A sum of squares for six Pauli strings on three qubits

Each site has a spin ½ with Pauli matrices X, Y, Z, and a string is a product of these. Enclose the lowest eigenvalue E₀ of
  (a) H = 2X₃ − 2Z₁X₂ − Z₁Z₃ − Z₂X₃ + Z₁X₂X₃ + 2Z₁Z₂Z₃
  (b) H = −2X₃ + 4Z₁X₂ + 4Z₁Z₃ + Z₂X₃ − 4Z₁X₂X₃ − 4Z₁Z₂Z₃
  (c) H = X₃ + Z₁X₂ − Z₁Z₃ + Z₂X₃ + 2Z₁X₂X₃ + 2Z₁Z₂Z₃
  (d) H = 2X₃ − 2Z₁X₂ − Z₁Z₃ − Z₂X₃ + Z₁X₂X₃ − 2Z₁Z₂Z₃

Bounds are rounded outwards (lower ones down, upper ones up). Unless stated otherwise, percentages come from the rounded numbers as printed.

(a) Giving each term its own lowest eigenvalue, E₀ ≥ −9. The aim is to write the energy as a constant plus squares A†A, whose means cannot be negative. In A†A, two strings with real coefficients leave a cross term only if they commute, and a relative factor i reverses that. Take
  A₁ = Z₁X₂ − 6Z₂X₃ − 3Z₂ + 3iZ₁Y₃ + 3iZ₁Y₂X₃
    A₁†A₁ = 64 − 6Z₂X₃ + 36X₃ + 36Z₁Z₂Z₃ − 36Z₁X₂ − 18Z₁X₂X₃
  A₂ = 6Z₃ + 2iZ₁Y₂Z₃ + 6iZ₁X₂Y₃ + 3X₂X₃
    A₂†A₂ = 85 + 72Z₁X₂X₃ − 24Z₂X₃ − 36Z₁Z₃
Let W = 2A₁†A₁ + A₂†A₂, and compare it with the energy term by term:
operator | coefficient in W | in 36H
X₃ | 2·36 = 72 | 72
Z₁X₂ | 2·(−36) = −72 | −72
Z₁Z₃ | −36 | −36
Z₂X₃ | 2·(−6) − 24 = −36 | −36
Z₁X₂X₃ | 2·(−18) + 72 = 36 | 36
Z₁Z₂Z₃ | 2·36 = 72 | 72
1 | 2·64 + 85 = 213 | 0
So 36H = W − 213. As ⟨W⟩ ≥ 0, E₀ ≥ −71/12 ≥ −5.9167.

For an upper bound, take the state (unnormalized, with Z = 1 on ↑):
  |↑↑↑⟩ − |↑↑↓⟩ + 2|↑↓↑⟩ − |↑↓↓⟩ on sites 1, 2 and 3, with ⟨X₃⟩ = ⟨Z₁X₂X₃⟩ = −6/7, ⟨Z₁X₂⟩ = 6/7, ⟨Z₁Z₃⟩ = 3/7, ⟨Z₂X₃⟩ = 2/7, ⟨Z₁Z₂Z₃⟩ = −3/7
This gives ⟨H⟩ = 2·(−6/7) − 2·(6/7) − 3/7 − 2/7 − 6/7 + 2·(−3/7) = −41/7 ≤ −5.8571.

Hence −5.9167 ≤ E₀ ≤ −5.8571, a gap of 1.0% of the trial energy's depth below the spectrum's mean (at 0). Numerically (uncertified) E₀ ≈ −5.8730, so the lower bound has 73% of the slack. Of the unrounded lower bound's slack in the ground state, in shares rounded to add up, the squares in turn hold 29%, 71%.

(b) Term by term, E₀ ≥ −19. Take
  A₁ = 8Z₁ − 2iY₃ − 5iZ₁Y₂Z₃ − 9Z₂Z₃
    A₁†A₁ = 174 − 144Z₁Z₂Z₃ + 36Z₂X₃ + 90Z₁X₂
  A₂ = 10Z₁ + 2X₂ + 7Z₃ − 2iY₃ − Z₁X₃ − 7X₂X₃
    A₂†A₂ = 207 + 54Z₁X₂ + 136Z₁Z₃ − 76X₃ − 144Z₁X₂X₃
Let W = A₁†A₁ + A₂†A₂:
operator | in W | in 36H
X₃ | −76 | −72
Z₁X₂ | 90 + 54 = 144 | 144
Z₁Z₃ | 136 | 144
Z₂X₃ | 36 | 36
Z₁X₂X₃ | −144 | −144
Z₁Z₂Z₃ | −144 | −144
1 | 174 + 207 = 381 | 0
So 36H = W − 381 + 4X₃ + 8Z₁Z₃. As ⟨W⟩ ≥ 0 and no string's mean exceeds 1 in size, E₀ ≥ (−381 − 4 − 8)/36 = −131/12 ≥ −10.9167.

For an upper bound, take the state:
  |↑↑↑⟩ − |↑↑↓⟩ + 3|↑↓↓⟩ on sites 1, 2 and 3, with ⟨X₃⟩ = ⟨Z₂X₃⟩ = −2/11, ⟨Z₁X₂⟩ = −6/11, ⟨Z₁Z₃⟩ = −9/11, ⟨Z₁X₂X₃⟩ = 6/11, ⟨Z₁Z₂Z₃⟩ = 9/11
This gives ⟨H⟩ = −2·(−2/11) + 4·(−6/11) + 4·(−9/11) − 2/11 − 4·(6/11) − 4·(9/11) = −118/11 ≤ −10.7272.

Hence −10.9167 ≤ E₀ ≤ −10.7272, a gap of 1.8% of the trial energy's depth below the spectrum's mean (at 0). Numerically E₀ ≈ −10.7322, so the lower bound has 97% of the slack. The squares hold 7%, 20%, and the leftover terms 73%.

(c) Term by term, E₀ ≥ −8. Take
  A₁ = 6Z₁ + 9X₂ + 4iY₃ − 2iZ₁Y₂Z₃ + iZ₁X₂Y₃ + 8Z₁X₃ − 2X₂X₃ + 7Z₂Z₃
    A₁†A₁ = 255 + 56Z₁X₂ + 60X₃ + 120Z₁X₂X₃ + 120Z₁Z₂Z₃ − 60Z₁Z₃ + 60Z₂X₃ − 4Y₂Y₃
Let W = A₁†A₁:
operator | in W | in 60H
X₃ | 60 | 60
Z₁X₂ | 56 | 60
Z₁Z₃ | −60 | −60
Z₂X₃ | 60 | 60
Z₁X₂X₃ | 120 | 120
Z₁Z₂Z₃ | 120 | 120
Y₂Y₃ | −4 | 0
1 | 255 | 0
So 60H = W − 255 + 4Z₁X₂ + 4Y₂Y₃. Thus E₀ ≥ (−255 − 4 − 4)/60 = −263/60 ≥ −4.3834.

For an upper bound, take the state:
  5|↑↑↓⟩ − 7|↑↓↑⟩ − |↑↓↓⟩ on sites 1, 2 and 3, with ⟨X₃⟩ = 14/75, ⟨Z₁X₂⟩ = −2/15, ⟨Z₁Z₃⟩ = 23/75, ⟨Z₂X₃⟩ = −14/75, ⟨Z₁X₂X₃⟩ = −14/15, ⟨Z₁Z₂Z₃⟩ = −73/75
This gives ⟨H⟩ = 14/75 − 2/15 − 23/75 − 14/75 + 2·(−14/15) + 2·(−73/75) = −319/75 ≤ −4.2533.

Hence −4.3834 ≤ E₀ ≤ −4.2533, a gap of 3.1% of the trial energy's depth below the spectrum's mean (at 0). Numerically E₀ ≈ −4.2768, so the lower bound has 82% of the slack.

(d) Term by term, E₀ ≥ −9. Take
  A₁ = 2Z₁Z₃ − 2Z₂X₃ + iY₂Z₃ − 4iZ₁Y₃ + 6iX₂Y₃
    A₁†A₁ = 61 − 16X₃ + 24Z₁X₂X₃ − 16Z₁Z₂Z₃ − 12Z₂X₃ − 48Z₁X₂
  A₂ = 8Z₃ + 8iY₃ − 4Z₁Z₂ + 3Z₁X₃
    A₂†A₂ = 153 + 128X₃ − 64Z₁Z₂Z₃ − 48Z₁Z₃ − 24Z₂X₃
Let W = 2A₁†A₁ + A₂†A₂:
operator | in W | in 48H
X₃ | 2·(−16) + 128 = 96 | 96
Z₁X₂ | 2·(−48) = −96 | −96
Z₁Z₃ | −48 | −48
Z₂X₃ | 2·(−12) − 24 = −48 | −48
Z₁X₂X₃ | 2·24 = 48 | 48
Z₁Z₂Z₃ | 2·(−16) − 64 = −96 | −96
1 | 2·61 + 153 = 275 | 0
So 48H = W − 275. Thus E₀ ≥ −275/48 ≥ −5.7292.

For an upper bound, take the state:
  3|↓↑↑⟩ − 7|↓↑↓⟩ − 6|↓↓↑⟩ + 5|↓↓↓⟩ on sites 1, 2 and 3, with ⟨X₃⟩ = −6/7, ⟨Z₁X₂⟩ = 106/119, ⟨Z₁Z₃⟩ = 29/119, ⟨Z₂X₃⟩ = 18/119, ⟨Z₁X₂X₃⟩ = −114/119, ⟨Z₁Z₂Z₃⟩ = 3/7
This gives ⟨H⟩ = 2·(−6/7) − 2·(106/119) − 29/119 − 18/119 − 114/119 − 2·(3/7) = −97/17 ≤ −5.7058.

Hence −5.7292 ≤ E₀ ≤ −5.7058, a gap of 0.41% of the trial energy's depth below the spectrum's mean (at 0). Numerically E₀ ≈ −5.7122, so the lower bound has 73% of the slack. The squares hold 74%, 26%.